Entropy of a four-state model with exclusions up to second neighbours on the square lattice

Each site of the infinite square lattice is in one of the states a, b, c, d. Horizontal, vertical and diagonal neighbours may not form the pairs ad, bb, cc, cd or dd, in either order. All allowed configurations have weight 1. Bound κ = lim Z^(1/N), where Z sums these weights on a rectangle of N sites with free boundaries. The entropy per site is ln κ.

Bounds are rounded outwards (lower ones down, upper ones up). Gaps and percentages come from the printed numbers.

Let λₙ and μₙ be the growth factors of Z per row on an open strip and on a cylinder, with rows of n sites. Building Z column by column instead uses a matrix S that is symmetric, because the weights are mirror symmetric. Rayleigh's principle for S, with half of a strip as trial vector, gives κ^(n−m) ≥ λₙ/λₘ for odd m < n, and tr Sⁿ gives κⁿ ≤ μₙ for even n (Calkin–Wilf).

Each growth factor is the top eigenvalue of a transfer matrix T. Rows equivalent under spatial symmetry form one class, as do those joined by a slash, which continue alike. Entry (i, j) sums the weights of all rows of class j that can follow one of class i. Rows that are forbidden, or that nothing can follow, are left out.

Strip of 1, on a, b, c, d: T = [1 1 1 0; 1 0 1 1; 1 1 0 0; 0 1 0 0] has the characteristic factor x⁴ − x³ − 4x² + 1, so λ₁ ≈ 2.5231.
Strip of 2, on aa, ab, ac, bc: T = [1 2 2 2; 1 0 2 0; 1 2 0 0; 1 0 0 0] has the characteristic factor x³ − 3x² − 4x + 4, so λ₂ ≈ 3.7785. Closing it changes nothing, so μ₂ = λ₂.
Strip of 3, on aaa, aab, aac, aba/bab, abc, aca/cac, acb, bac, bcb/cbc: T = [1 2 2 2 2 2 2 2 2; 1 1 2 0 0 2 1 1 0; 1 2 1 2 1 0 0 1 0; 1 0 2 0 0 2 0 0 0; 1 0 1 0 0 0 0 0 0; 1 2 0 2 0 0 0 0 0; 1 1 0 0 0 0 0 0 0; 1 1 1 0 0 0 0 1 0; 1 0 0 0 0 0 0 0 0] maps (35, 21, 21, 15, 8, 15, 8, 13, 5) to (247, 149, 149, 107, 56, 107, 56, 90, 35), so 90/13 ≤ λ₃ ≤ 107/15. Numerically, λ₃ ≈ 7.0738.
Cylinder of 3, on aaa, aab, aac, abc: T = [1 3 3 6; 1 0 3 0; 1 3 0 0; 1 0 0 0] has the characteristic factor x³ − 4x² − 9x + 18, so μ₃ ≈ 5.0746.
Strip of 4, on aaaa, aaab, aaac, aaba, aabc, aaca, aacb, abab/baab, abac, abca, abcb/bacb, acab, acac/caac, acbc/cabc, baac, babc, bcac, bcbc: T = [1 2 2 2 2 2 2 3 2 2 4 2 3 4 2 2 2 2; 1 1 2 1 1 2 1 0 1 1 0 1 3 2 1 0 1 0; 1 2 1 2 1 1 1 3 1 1 2 1 0 0 1 1 0 0; 1 1 2 0 0 2 1 0 0 0 0 1 3 0 1 0 1 0; 1 1 1 0 0 1 1 0 0 0 0 0 0 0 0 0 0 0; 1 2 1 2 1 0 0 3 1 0 0 0 0 0 1 1 0 0; 1 1 1 1 1 0 0 0 0 0 0 0 0 0 0 0 0 0; 1 0 2 0 0 2 0 0 0 0 0 0 3 0 0 0 0 0; 1 1 1 0 0 1 0 0 0 0 0 1 0 0 1 0 0 0; 1 1 1 0 0 0 0 0 0 0 0 0 0 0 1 0 0 0; 1 0 1 0 0 0 0 0 0 0 0 0 0 0 0 0 0 0; 1 1 1 1 0 0 0 0 1 0 0 0 0 0 1 0 0 0; 1 2 0 2 0 0 0 3 0 0 0 0 0 0 0 0 0 0; 1 1 0 0 0 0 0 0 0 0 0 0 0 0 0 0 0 0; 1 1 1 1 0 1 0 0 1 1 0 1 0 0 1 0 0 0; 1 0 1 0 0 1 0 0 0 0 0 0 0 0 0 0 0 0; 1 1 0 1 0 0 0 0 0 0 0 0 0 0 0 0 0 0; 1 0 0 0 0 0 0 0 0 0 0 0 0 0 0 0 0 0] maps (48, 28, 28, 22, 11, 22, 11, 16, 13, 10, 6, 13, 16, 6, 16, 8, 8, 4) to (580, 340, 340, 272, 137, 272, 137, 196, 155, 120, 76, 155, 196, 76, 200, 98, 98, 48), so 155/13 ≤ λ₄ ≤ 76/6. Numerically, λ₄ ≈ 12.214.
Cylinder of 4, on aaaa, aaab, aaac, aabc, abab, abac, abcb, acac, acbc, bcbc: T = [1 4 4 8 2 4 4 2 4 2; 1 1 4 2 0 1 0 2 1 0; 1 4 1 2 2 1 1 0 0 0; 1 1 1 1 0 0 0 0 0 0; 1 0 4 0 0 0 0 2 0 0; 1 1 1 0 0 1 0 0 0 0; 1 0 1 0 0 0 0 0 0 0; 1 4 0 0 2 0 0 0 0 0; 1 1 0 0 0 0 0 0 0 0; 1 0 0 0 0 0 0 0 0 0] maps (41, 20, 20, 9, 15, 9, 6, 15, 6, 4) to (425, 204, 204, 90, 151, 90, 61, 151, 61, 41), so 90/9 ≤ μ₄ ≤ 425/41. Numerically, μ₄ ≈ 10.195.

Each eigenvalue lies between a Rayleigh quotient and the largest ratio (Tv)ᵢ/vᵢ of a positive vector (Collatz–Wielandt), and what follows uses those enclosures unrounded, or the exact values. The table takes the best m, and gives the least gap so far in ln κ over the entropy, Δ ≈ 0.571 per site. The time at n = 5 includes finding μ₅.
n | m | κ ≥ | κ ≤ | gap/Δ | time
2 | 1 | 1.4975 | 1.9439 | 46% | <0.01 s
3 | 1 | 1.6743 | – | 26% | <0.01 s
4 | 3 | 1.7266 | 1.7869 | 6.0% | 0.01 s
5 | 3 | 1.7575 | – | 2.9% | 0.01 s
6 | 5 | 1.7611 | 1.7723 | 1.1% | 0.04 s
7 | 5 | 1.7672 | – | 0.50% | 0.03 s
8 | 7 | 1.76799 | 1.77014 | 0.21% | 1 s
9 | 7 | 1.76918 | – | 0.095% | 1 s

Parity matters here: λ₃/λ₂ = 1.872 exceeds κ and μ₃^(1/3) = 1.718 is below κ. The trial vector may also weight the states a, b, c, d along each side of the strip: (2, 1, 1, 0) lifts √(λ₃/λ₁) from 1.6743 to 1.7676, and (2, 1, 1, 1) lifts √(λ₅/λ₃) from 1.75753 to 1.76961.

Altogether 1.76961 ≤ κ ≤ 1.77014, so 0.57075 ≤ ln κ ≤ 0.57106. Averaging each interaction independently, like Pauling, gives κ ≈ 4 × (9/16)² × 81/256 = 0.40045, whose logarithm lies 260% of Δ below the lower bound.